Zero-point isotope shift between ¹²C³¹P⁺ and ¹³C³¹P⁺

The ³Π state of ¹²C³¹P⁺, not rotating and with electron spin ignored, is modelled in cm⁻¹ on the whole line by

H = −8.59534 d²/dx² + V, V = 36890y² + 3500y³ − 1500y⁴ − 3500y⁵, y = 1 − e⁻ˣ < 1.

Here x = 2.1(r − 1.619) for a bond length r in Å, and the reduced mass 8.64912 u gives the kinetic coefficient K = 8.59534. V was fitted to B3LYP/def2-TZVPP energies from 1.42 to 1.96 Å (rms error 4 cm⁻¹ about its unrounded minimum) and made to keep a single well outside that range; the rounded numbers define H.

For ¹³C³¹P⁺ (reduced mass 9.15846 u) V is the same and K = 8.11732. With E(K) the lowest eigenvalue, bound Δ = E(8.59534) − E(8.11732), and the rms spread of r in ¹²C³¹P⁺. All claims are about this model, not about experiment.

Bounds, including derived ones and any figure marked "at least", are rounded outwards (lower ones down, upper ones up). Percentages of Δ come from the printed bounds, and ⟨V⟩ is the printed upper bound less the kinetic energy.

Sturm's theorem gives V ≥ 34985(y + 0.00093)² − 0.57, a Morse curve, so at each K used below

E(K) ≥ 1.00093√(34985K) − K/4 − 0.57.

This is 546.1 for ¹²C³¹P⁺ and 530.7 for ¹³C³¹P⁺. The state exp(−px − be⁻ˣ) has kinetic energy Kp/2. For ¹²C³¹P⁺, p = 64.97 and b = 65.4 give 279.2196 and ⟨V⟩ ≈ 281.6421, so E ≤ 560.8617, with energy variance 29.80. For ¹³C³¹P⁺, p = 66.87 and b = 67.3 give 271.4026 and ⟨V⟩ ≈ 273.7012, so E ≤ 545.1038, with energy variance 27.42. From V ≥ 35000(y + 0.002)² − 3, the next levels are at least 1626 and 1580. Temple's inequality subtracts 29.80/1065.1 and 27.42/1034.9, leaving the lower bounds 560.8336 and 545.0772.

Subtracting gives 0 ≤ Δ ≤ 31 with the Morse bound. But H is linear in K, so E(K) is concave, and the slope Δ/0.47802 lies between those of chords reaching a distance h further out on either side, to fictitious masses. Errors in E are then multiplied by 0.47802/h, while curvature costs more as h grows. With h = 4, the Morse formula gives E(12.59534) ≥ 660.7 and E(4.11732) ≥ 378.2, so

(660.7 − 560.8617)/4 ≤ Δ/0.47802 ≤ (545.1038 − 378.2)/4, or 11.9 ≤ Δ ≤ 20.0.

The table repeats this with three grades of bound on E, each also calculated at the fictitious masses. The last multiplies the trial state by a sextic in y (7 ms per mass), which gives [560.852961, 560.852962] and [545.095544, 545.095545] for the two real ones.

Δ from | Morse | Temple | Temple, 7 functions
subtraction | [0, 31] | [15.729, 15.785] | [15.757416, 15.757418]
h = 4 | [11.9, 20.0] | [14.0, 18.7] | [14.0, 18.7]
h = 1 | [7, 23] | [15.0, 16.6] | [15.1, 16.6]
h = 0.3 | [−9, 39] | [15.35, 16.19] | [15.39, 16.14]
h = 0.08 | [−74, 102] | [15.32, 16.19] | [15.49, 16.03]
h = 0.02 | [−339, 359] | [14.8, 16.7] | [15.52, 16.00]

With the Morse bound, chords at h = 4 narrow the width from 197% of Δ to 51%. With Temple's, subtraction (0.36% of Δ) beats the best chords (5.3%, at h = 0.3). With 7 functions, subtraction (1.3×10⁻⁵% of Δ) beats the best chords (3.0%, at h = 0.02). The table's best ends give 15.757416 ≤ Δ ≤ 15.757418 cm⁻¹. The harmonic rule √36890·(√8.59534 − √8.11732) = 15.88207 is too high by at least 0.12; less the Morse term 0.47802/4 it is 15.76257, too high by at least 0.0051.

The slope dE/dK is ⟨−d²/dx²⟩. Chords to K = 8.59534 ± 0.009, with 11 functions, put it between 32.4868 and 32.504, so Heisenberg's inequality gives Var x ≥ 1/(4·32.504). In the other direction, the sum rule Σₙ(Eₙ − E₀)|x₀ₙ|² = 8.59534 gives Var x ≤ 8.59534/(E₁ − E₀). From V ≥ 35100(y + 0.003)² − 6, E₂ ≥ 2694, and Lehmann's method with 10 functions proves E₁ − E₀ ≥ 1110.07. Dividing by the scale 2.1 Å⁻¹, the rms spread of r in ¹²C³¹P⁺ lies in [4.176, 4.191] pm. A grid solution has 4.183 pm, with 0.65% of the sum rule beyond n = 1 (both uncertified). The harmonic value 4.1601 pm is too low by at least 0.015 pm.

Gaps and ratios use the printed bounds unless stated. Intermediate decimals and uncertified values are each rounded from full precision, but the Morse term is subtracted from the harmonic rule as printed.